Zero-range trimers of two identical ¹⁷⁴Yb bosons and one ¹⁷³Yb atom

Two identical ¹⁷⁴Yb bosons and one ¹⁷³Yb atom are at rest in the continuum, with orbital angular momentum L = 0. Units are such that ħ²/2m = 173/174 and 1. The ¹⁷⁴Yb–¹⁷³Yb and ¹⁷⁴Yb–¹⁷⁴Yb pairs have zero-range s-wave forces, which act only while the third particle's wave number q is below Λ = 1. The scattering length is a₁ = −20, −100, −1000, ∞, 5000, 200 or 20 for the first, with a₂ = ∞. Enclose the trimers' energies E = −B.

Bounds and ranges are rounded outwards (lower ends down, upper ends up), with λ and each entry of Schur's maximum rounded up. Percentage excesses and successive ratios come from the printed bounds.

Counting levels. Below the dimer threshold, the number of levels under −B equals the number of eigenvalues above 1 of the Skorniakov–Ter-Martirosian kernel K(q, q′) on 0 < q < Λ (Birman–Schwinger). With k = ħ²/2m, a pair ij and its spectator l have kinetic energy κp² + νq², where κ = kᵢ + kⱼ and ν = kₗ + kᵢkⱼ/κ, and d(q) is the pair's inverse scattering amplitude. Passing a particle k from a pair κ to a pair κ′ contributes w/(π sin φ) times the Legendre function Q₀(z) = artanh(1/z), where sin φ = k/√(κκ′) and w counts the exchanges:
¹⁷⁴Yb–¹⁷³Yb has κ = 347/174 and ν ≈ 1.493, so d₁(q) = √(0.7486q² + 0.5014B) − 1/a₁;
¹⁷⁴Yb–¹⁷⁴Yb has κ = 173/87 and ν ≈ 1.497, so d₂(q) = √(0.7529q² + (87/173)B) − 1/a₂;
w = 1 and sin φ ≈ 0.5014 give K₁₁ ≈ 0.6348 Q₀[((347/174)q² + (347/174)q′² + B)/(2qq′)]/√(d₁(q) d₁(q′));
w = √2 and sin φ ≈ 0.4993 give K₁₂ ≈ 0.9016 Q₀[((173/87)q² + (347/174)q′² + B)/((173/87)qq′)]/√(d₁(q) d₂(q′)).
K is symmetric, and its other blocks vanish. These decimals are rounded, and everything is calculated from the unrounded κ, ν and sin φ.

Scale invariance. At B = 1/a = 0 and without the cut-off, each block multiplies q^(is − 1/2) by 2w sinh(φs)/[s sin 2φ cosh(πs/2)], with q measured in units of √κ. At s = 0 these form the matrix [1.2107, 1.7090; 1.7090, 0], whose top eigenvalue is at most λ = 2.419. It falls to 1 at s₀ ∈ [1.00623, 1.00624], so when every a is infinite there is an Efimov tower, with energy ratios tending to exp(2π/s₀) ≈ 515. Since Q₀ is positive and falls as B grows, Schur's test rules out levels below −B if d(q) ≥ λq√(ν/κ) for all q < Λ. Take a₁ = −100. The worst q is Λ, so B ≤ max of κ(λΛ√(ν/κ) + 1/a)² − νΛ², that is of 7.16 and 7.27.

Sharper tests. A trace of K² or K⁴ below 1 also excludes levels. For two-sided bounds, K is interpolated at n Gauss points on each of about 5 panels (more at shallower depths). Analyticity bounds the error in the Hilbert–Schmidt norm by a δ ∝ 3⁻ⁿ, and no eigenvalue moves by more. For the lowest level:
test | B ≥ | B ≤ | its excess over the best lower bound | time
Schur's test | – | 7.27 | 12342% | <0.01 s
tr K² < 1 | – | 0.0984 | 68% | 0.05 s
tr K⁴ < 1 | – | 0.0628 | 7.5% | 0.05 s
n = 7, δ ≈ 0.085 | 0.034 | 0.095 | 63% | 0.07 s
n = 10, δ ≈ 0.0031 | 0.0573 | 0.0596 | 2.0% | 0.07 s
n = 14, δ ≈ 3.9×10⁻⁵ | 0.058418 | 0.058446 | 0.024% | 0.08 s
n = 19, δ ≈ 1.6×10⁻⁷ | 0.05843196 | 0.05843221 | 0.00043% | 0.1 s
At that level K's largest eigenvalues in size are about 1.000, −0.504, 0.204, −0.103 and 0.041; all but the 1 are slack in the traces. The leading eigenvector is 67% ¹⁷⁴Yb–¹⁷³Yb and 33% ¹⁷⁴Yb–¹⁷⁴Yb. As the depth below threshold shrinks, the three highest eigenvalues rise (uncertified; the trace runs over all, unrounded):
depth | first | second | third | tr K²
6 | 0.0552 | 0.00029 | 1.9×10⁻⁶ | 0.003811
0.6 | 0.4224 | 0.0278 | 0.00202 | 0.2243
0.06 | 0.9942 | 0.2010 | 0.0400 | 1.292
0.006 | 1.399 | 0.4785 | 0.1520 | 2.784
0.0006 | 1.621 | 0.7341 | 0.3043 | 4.150
6×10⁻⁶ | 1.743 | 0.9744 | 0.5260 | 5.655
6×10⁻⁸ | 1.749 | 1.001 | 0.5740 | 5.976

The spectrum, with n = 19 (14 for the last column) and up to five levels. Depths are measured from the threshold.
a₁ | threshold B | depths of the levels | any other is shallower than
−20 | 0 | [0.04172, 0.04173] | 1×10⁻⁹
−100 | 0 | [0.05843, 0.05844]; [1.381×10⁻⁷, 1.384×10⁻⁷] | 1×10⁻⁹
−1000 | 0 | [0.06260, 0.06261]; [9.927×10⁻⁵, 9.928×10⁻⁵] | 1×10⁻⁹
∞ | 0 | [0.063081, 0.063082]; [0.00011996, 0.00011997]; [2.3291×10⁻⁷, 2.3293×10⁻⁷] | 1×10⁻⁹
5000 | 7.977×10⁻⁸ | [0.06317, 0.06318]; [0.0001242, 0.0001243]; [3.889×10⁻⁷, 3.890×10⁻⁷] | 1×10⁻⁹
200 | 4.986×10⁻⁵ | [0.06542, 0.06543]; [0.0002060, 0.0002061] | 5×10⁻⁹
20 | 0.004986 | [0.08431, 0.08432]; [1.323×10⁻⁵, 1.324×10⁻⁵] | 5×10⁻⁷
At a = ∞ successive ratios lie in [525.8, 525.9] and [515.0, 515.1], against the limit of about 515.